Two equal rooms joined by two doors

The hard box 0 < x < 18, 0 < y < 6 has a thin hard wall at x = 9, open for 0 < y < 2 and 4 < y < 5. Bound the lowest levels of the continuum −∇².

Bounds, including those on the lowest level's shift, are rounded outwards (lower ones down, upper ones up). Gaps and the shift come from the printed numbers.

Without the wall, the first levels are 5π²/162 = 0.3046 and 13π²/324 = 0.3960026. With the doors shut, the first is 13π²/324 = 0.3960026. At energy E, the mode sin qy with q = mπ/6 has κ = √(q² − E), and with unit value at the wall and zero at both ends, its slope drops there by D = 2κ coth 9κ.

Weinstein's method lowers the levels by relaxing ψ = 0 on the wall to the single condition ∫gψ dy = 0. Take g = 12 on (2, 2.25), 6 on (2.25, 3.75), 10 on (3.75, 4), 7 on (5, 5.25) and 1 on (5.25, 6), so that G = ∫g sin qy dy = [12 cos(2q) − 6 cos(9q/4) + 4 cos(15q/4) − 10 cos(4q) + 7 cos(5q) − 6 cos(21q/4) − cos(6q)]/q. At E = 0.389:

m | κ | D | G | G²/D ≤
1 | 0.338887i | −7.378 | 14.619 | −28.96
2 | 0.8412 | 1.682 | −1.269 | 0.96
3 | 1.4417 | 2.883 | −6.026 | 12.60
4 | 1.9994 | 3.999 | −2.626 | 1.73
5 | 2.5426 | 5.085 | 2.493 | 1.23
6 | 3.079 | 6.158 | −1.010 | 0.17
7 | 3.6117 | 7.223 | 4.460 | 2.76
8 | 4.142 | 8.284 | 0.597 | 0.05
9 | 4.671 | 9.342 | −4.821 | 2.49
10 | 5.199 | 10.40 | 0.827 | 0.07

The later terms add at most 3.16, for a total of at most −3.74. A negative total means that the constraint removes the one level below E, so λ₁ ≥ 0.389. From above, let ψ solve −∇²ψ = Eψ in each room. Across the doors it is piecewise linear, with 0 at the ends and 5 at 1, 6 at 1.5 and 4 at 4.5. Its transform is F = [3 sin(q) + 14 sin(3q/2) − 12 sin(2q) − 8 sin(4q) + 16 sin(9q/2) − 8 sin(5q)]/q². At E = 0.392:

m | κ | D | F | F²D ≤
1 | 0.3432846i | −13.1834 | 5.07994 | −340.2
2 | 0.8394 | 1.679 | 3.704 | 23.1
3 | 1.44063 | 2.8813 | 6.5710 | 124.5
4 | 1.9986 | 3.997 | 2.961 | 35.1
5 | 2.542 | 5.084 | −0.933 | 4.5
6 | 3.0786 | 6.157 | 0.203 | 0.3
7 | 3.6113 | 7.223 | −2.682 | 52.0
8 | 4.1417 | 8.283 | −0.740 | 4.6
9 | 4.6706 | 9.341 | 1.180 | 13.1
10 | 5.198 | 10.40 | −0.294 | 0.9

The later terms add at most 40.3, for a total of at most −41.8. This has the sign of ∫|∇ψ|² − Eψ², so λ₁ ≤ 0.392. With several functions of each kind the sums become matrices, whose negative eigenvalues count the levels. The first row below starts afresh, with a constant g on each piece of wall and a single hat function in each door, and later rows subdivide these, most finely near the wall's tips. Levels that the first row already fixes to within 0.05% are left out.

functions g, ψ | λ₁ | λ₃ | λ₅ | λ₁'s gap/shift | time
2, 2 | 0.3888 to 0.3923 | 0.730 to 0.746 | 1.153 to 1.206 | 62% | 70 ms
9, 6 | 0.38991 to 0.39085 | 0.7357 to 0.7397 | 1.197 to 1.201 | 17% | 0.1 s
16, 13 | 0.39021 to 0.39046 | 0.7370 to 0.7381 | 1.198 to 1.200 | 4.4% | 0.1 s
33, 30 | 0.390320 to 0.390340 | 0.7374 to 0.7376 | 1.199 to 1.200 | 0.35% | 0.3 s

The shift of λ₁ from the shut room is 0.005662 to 0.005683, and the table divides by the first. This shift is also the splitting from the lowest odd state, since that ignores the doors.